Temple and Schur bounds for Fe₄Mn as a bow tie

Site 1 is Mn²⁺ (s = 5/2); sites 2, 3, 4, 5 are Fe³⁺ (s = 5/2). H = Σ J Sᵢ·Sⱼ over 6 bonds (model values, cm⁻¹):
J = 60 on 2–3, 4–5
J = 5 on 1–2, 1–5
J = 4 on 1–3, 1–4
Bound E(S), the lowest energy of total spin S, and find the ground state's spin.

Bounds are rounded outwards (lower ones down, upper ones up), and the squared elements w and the terms of Schur's sum are rounded up. Errors and differences come from the printed numbers.

With S(…) summing spins, H is H₀ = 60 S₂·S₃ + 60 S₄·S₅ + 4 S₁·S(2,3,4,5) plus V = S₁·S₂ + S₁·S₅. If S(2,3), S(4,5) and S(2,3,4,5) have spins a, b and c, H₀ has Kambe's levels ε = 30 a(a+1) + 30 b(b+1) − 2 c(c+1) + 2 S(S+1) − 1067.5. Piece by piece,
  S₁·S(2,5) ≥ −(5/2)×(5 + 1) = −15
So V ≥ −15.

By Weyl, a sector's nth level is at least its nth ε − 15; ρ is this bound for n = 2. Its first Kambe state has ⟨H⟩ = η ≥ E, where each bond of V adds J × projection factors × the dot product of the groups it joins. V's squared elements w to other states follow from 6j symbols, and only nonzero ones are listed. Temple gives E ≥ η − Σw/(ρ − η) if η < ρ. The Schur complement gives E ≥ L if L < ρ and Σ w/(ε − 15 − L) ≤ η − L.

S = 5/2, 111 multiplets: (a, b, c) = (0, 0, 0) at ε = −1050, (0, 1, 1) at −994, (1, 0, 1) at −994, (1, 1, 2) at −942, …
  η = −1050 + 0 + 0 = −1050, and ρ = −1009.
  To (0, 1, 1) at −994: w < 25.53
  To (1, 0, 1) at −994: w < 25.53
  Temple: E ≥ −1050 − 51.06/41 ≥ −1051.246.
  Schur: L = −1051.21 works, as 25.53/42.21 + 25.53/42.21 ≤ 0.6049 + 0.6049 = 1.2098 ≤ 1.21.

S = 3/2, 84 multiplets: (a, b, c) = (0, 1, 1) at ε = −1004, (1, 0, 1) at −1004, (1, 1, 2) at −952, (1, 1, 1) at −944, …
  η = −1004 + 0 + 1×(1/2)×(−7/2) = −1005.75. The lowest ε is degenerate, so Weyl's E ≥ −1019 stands.

Diagonalization certifies −1050.91342 ≤ E(5/2) ≤ −1050.91341. Errors from that upper end, relative to η − E ≈ −1050 + 1050.91341 = 0.91341, with Schur and Ritz keeping the lowest Kambe states exactly:
  Weyl: ≥ −1065 (1542%)
  Temple: ≥ −1051.246 (36%)
  1 state: ≥ −1051.21 (32%), ≤ −1050 (100%)
  3 states: ≥ −1050.9146 (0.13%), ≤ −1050.9049 (0.93%)
  5 states: ≥ −1050.91387 (0.050%), ≤ −1050.9095 (0.43%)
  10 states: ≥ −1050.91342 (<0.01%), ≤ −1050.91340 (<0.01%)

For other spins Weyl gives E(7/2) ≥ −995 from (0, 1, 1), E(1/2) ≥ −973 from (1, 1, 2), E(9/2) ≥ −925 from (1, 1, 2), and no less for the rest. So S = 5/2 is lowest, by between −1019 + 1050.91341 = 31.91341 and −1005.75 + 1050.91342 = 45.16342 cm⁻¹.